The low levels of an electron and 7 charges in a centred trigonal prism

Centre 1 (charge 6) is at (0,0,0); centres 2–4 (charge −0.25) are at height z = 1.8, 2.4 from the z axis, at azimuths 0°, 120° and 240°; centres 5–7 (charge −0.25) are at height z = −1.8, 2.4 from the z axis, at azimuths 0°, 120° and 240°. They are held fixed. An electron in ℝ³, at distances r₁, …, r₇ from them, has H = −½Δ − 6/r₁ + 0.25/r₂ + … + 0.25/r₇ in atomic units. Which levels lie below −1.125, and in what order?

Bounds are rounded outwards (lower ones down, upper ones up). Gaps come from the printed bounds.

The point group D₃h makes the sites within {2–7} equivalent. Its 6 symmetry sectors are named here by a function that belongs to each, about the centroid, (s) being the invariant one and φ the azimuth; (x,y) and (xz) are 2-fold. The second level of (s) is called 2(s). One s orbital on each of the 7 sites spans 2×(s), (x,y), (z) and (xz), and the 21 p orbitals span 2×(s), 4×(x,y), 3×(z), 3×(xz), (sin 3φ) and (z sin 3φ).

Charge 6 alone has shells at −18, −9/2 and −2, and the others add 0.500 at its site. First-order perturbation theory within each shell is uncertified, and its states, described in brackets, needn't resemble the true ones. Matched to each sector's levels by rank, it puts 1(s) (1s) near −17.50, 1(x,y) (2p) near −4.000, 2(s) (2s) near −4.000, 1(z) (2p) near −3.999, 2(x,y) (mostly 3p) near −1.526, 3(s) (mostly 3d) near −1.514, 4(s) (mostly 3s) near −1.507, 2(z) (3p) near −1.503, 1(xz) (3d) near −1.494 and 3(x,y) (mostly 3d) near −1.489.

By Birman–Schwinger, the levels below −(1.5)²/2 are as many as the eigenvalues above 1.5 of Σ ZᵢPᵢₙ/n, where Zᵢ is site i's charge and Pᵢₙ projects on its shell n of Sturmians (hydrogen orbitals with exponent 1.5) in the inner product of −½Δ + 1.125. Past shell N, 0 ≤ 1/n ≤ 1/(N+1). The count is largest with 1/(N+1) for the charge 6 and 0 for the negative ones, and smallest the other way round. The larger count is finite once 6/(N+1) < 1.5, from N = 4 on. Interval arithmetic gives these numbers of levels in each sector, and of states in all:
N | (s) | (x,y) | (z) | (xz) | others | states | time
2 | ≥2 | ≥1 | ≥1 | ≥0 | ≥0 | ≥5 | 20 ms
3 | ≥4 | ≥3 | ≥2 | ≥1 | ≥0 | ≥14 | 20 ms
4 | 4 | 3 | 2 | 1 | 0 | 14 | 50 ms
So exactly 14 states, not counting spin, lie below −1.125.

Moving the exponent from 1.5 until a count changes encloses each level E.
level | N=4 (0.3 s) | N=8 (1.0 s) | N=11 (5.5 s) | functions | last gap/(−E)
1(s) | [−18.1, −16.2] | [−18.00, −17.01] | [−17.87, −17.23] | 353 | 4%
2(s) | [−4.41, −3.59] | [−4.09, −3.82] | [−4.08, −3.88] | 353 | 5%
3(s) | [−1.85, −1.36] | [−1.61, −1.49] | [−1.546, −1.504] | 353 | 3%
4(s) | [−1.75, −1.30] | [−1.56, −1.42] | [−1.537, −1.449] | 353 | 6%
1(x,y) | [−4.47, −3.62] | [−4.22, −3.91] | [−4.10, −3.96] | 600 | 4%
2(x,y) | [−1.86, −1.37] | [−1.62, −1.49] | [−1.584, −1.509] | 600 | 5%
3(x,y) | [−1.75, −1.30] | [−1.59, −1.43] | [−1.533, −1.464] | 600 | 5%
1(z) | [−4.47, −3.62] | [−4.22, −3.91] | [−4.10, −3.96] | 339 | 4%
2(z) | [−1.74, −1.30] | [−1.60, −1.43] | [−1.58, −1.46] | 339 | 8%
1(xz) | [−1.85, −1.34] | [−1.59, −1.47] | [−1.529, −1.487] | 578 | 3%
Of 35 pairs of levels in different sectors, these columns order 19, 19 and 19. N = 11 proves 1(s) < (1(x,y), 1(z), 2(s), not fully ordered) < (2(x,y), 2(z), 3(s), 4(s), 3(x,y), 1(xz), not fully ordered).

The counts are also what Lehmann's method needs. If (H−λ)(H+1.125) is negative on the span of m independent trial functions of a sector, the top m of its counted levels lie above λ. With Ritz's upper bounds, even-tempered s, p, d and f Gaussians of that symmetry give
1(s) in [−17.50078, −17.49996], 2(s) in [−4.00077, −3.99996], 3(s) in [−1.5193, −1.5165] and 4(s) in [−1.5119, −1.5089] (154 functions, 30 s);
1(x,y) in [−4.00074, −4.00034], 2(x,y) in [−1.5290, −1.5271] and 3(x,y) in [−1.4938, −1.4911] (180 functions, 108 s);
1(z) in [−3.99963, −3.99922] and 2(z) in [−1.5070, −1.5053] (126 functions, 29 s);
1(xz) in [−1.4981, −1.4957] (165 functions, 112 s).
Taking the better of each pair of bounds, 1(s) < (2(s), 1(x,y), overlapping) < 1(z) < 2(x,y) < 3(s) < 4(s) < 2(z) < 1(xz) < 3(x,y).

Among the pairs of levels in different sectors that the first-order estimate orders, these bounds confirm 34 and reverse none.

With all lengths times 1.5, N = 11 gives 1(s) in [−18.00, −17.25], 1(x,y) in [−4.34, −4.08], 2(s) in [−4.23, −4.03], 1(z) in [−4.34, −4.08], 2(x,y) in [−1.743, −1.648], 3(s) in [−1.741, −1.647], 4(s) in [−1.71, −1.59], 2(z) in [−1.74, −1.60], 1(xz) in [−1.739, −1.645] and 3(x,y) in [−1.74, −1.60]. These enclosures don't show that any pair changes order.